Delsarte–Yudin and Cohn–Woo three-point bounds for 9 axes on ℝP⁶ with the Coulomb repulsion 1/r

N = 9 undirected axes in ℝ⁷ act as classical particles. Two at an angle θ have the distance r = sin θ. The energy E sums 1/r over all 36 pairs, and E₀ is its minimum.

Bounds are rounded outwards (lower ones down, upper ones up). The percentages that pairs and triples leave or close come from the printed bounds.

With t = cos²θ, a pair has f(t) = 1/(1 − t)^(1/2). The zonal polynomials of ℝP⁶ are P₁ = (7t − 1)/6, P₂ = (33t² − 18t + 1)/16, P₃ = (143t³ − 143t² + 33t − 1)/32, P₄ = (4199t⁴ − 6188t³ + 2730t² − 364t + 7)/384, … By the addition theorem, each structure factor S_k = 1 + (2/9) Σ_pairs P_k(t) is a sum of squares. For h = Σ c_k P_k,
E = 40.5 c₀ − 4.5 h(1) + Σ_pairs (f − h) + 4.5 Σ_(k≥1) c_k S_k,
so E₀ ≥ 40.5 c₀ − 4.5 h(1) if h ≤ f and c₁, c₂, … ≥ 0.

Where should h touch f? The uniform moments are ⟨t^j⟩ = 1/7, 1/21, … If S₁ to S_m vanished, a particle's 8 partners would have Σ t^j = 9⟨t^j⟩ − 1 = 2/7, −4/7, … up to j = m. Rule m, the Gauss or Radau quadrature for these sums, puts w partners at each root t of a polynomial. As f's derivatives are nonnegative, its Hermite interpolant there is an h ≤ f. Each has c_k ≥ 0, and proves E₀ ≥ 4.5 Σ w f. The last column is the rule's own 1 + Σ w P_(m+1)(t), which no real configuration can make negative. All entries are calculated from the unrounded t and w.
m | polynomial | t (w) | f(t) | lower bound | S_(m+1)
1 | 28t − 1 | 1/28 (8) | 1.018 | 36.66060 | 1.2
At m = 2, the rule has a root outside (0, 1). Rule 1 has S₃ = 1.0, S₄ = 0.94, S₅ = 1.1, S₆ = 0.94, S₇ = 1.0, and nothing negative up to k = 12, so by duality those degrees add nothing.

The tangent at t = 0.04 is, to 6 decimals,
h = 1.020621 + 0.531573(t − 0.04)
= 0.999358 + 0.531573t
= 1.075297 + 0.455634 P₁.
Here f − h = (t − 0.04)² f⁽²⁾(ξ)/2 ≥ 0, h(1) = 1.530931 and E₀ ≥ 36.6603.

Rule 1 needs equiangular axes with Σ_z (x·z)(z·y) = (9/7) x·y. Among the 7 triangles on a pair, positive minus negative products of cosines would number (−5/7)/√t = −3.7796, so 1.6102 would be positive, which isn't an integer. About one particle, each of its partners would see others at azimuthal cosines 0.159 (×1.61), −0.233 (×5.39), so (from the unrounded values) their structure factors on S⁵ would start 0, 0, 1.5, 1.18, 0.74, 1.05.

For three distinct particles x, y, z let u = x·y, v = x·z, p = y·z − uv and q = (1 − u²)(1 − v²). The zonal polynomials of the azimuths about x become Q₀ = 1, Q₁ = p, Q₂ = (6p² − q)/5, Q₃ = (8p³ − 3pq)/5, Q₄ = (80p⁴ − 48p²q + 3q²)/35, Q₅ = (24p⁵ − 20p³q + 3pq²)/7, … Averaged over triples, for i, j of the parity of k, M_k[i, j] = 7⟨u^i v^j Q_k⟩ + ⟨u^(i+j) (1 − u²)^k⟩ is positive semidefinite, by the same addition theorem, and the Gram determinant requires q ≥ p². A semidefinite program adds this up to total degree D, and interval arithmetic verifies its bound (D = 20 lost precision and is left out).
D | moments | nearest shells t (w) with w > 0.06, uncertified | lower bound | seconds
8 | 14 | 0.04 (8) | no gain | 0.1
12 | 33 | 0.04 (8) | no gain | 0.6
16 | 63 | 0.04 (8) | no gain | 1.4

The best of 1000 numerical descents has, numerically, the same distances around every particle. Its pairs lie at t = 0.022 (×27), 0.076 (×9), where f = 1.011, 1.040 (at the unrounded t). Its verified energy gives 36.66060 ≤ E₀ ≤ 36.66989. Random positions average 39.761, so the correlation energy (the amount that the upper bound saves) is 3.091. Pairs alone leave 0.30% of the correlation energy. Triples close 0% of that at D = 8, 0% at D = 12 and 0% at D = 16, leaving 0.30%.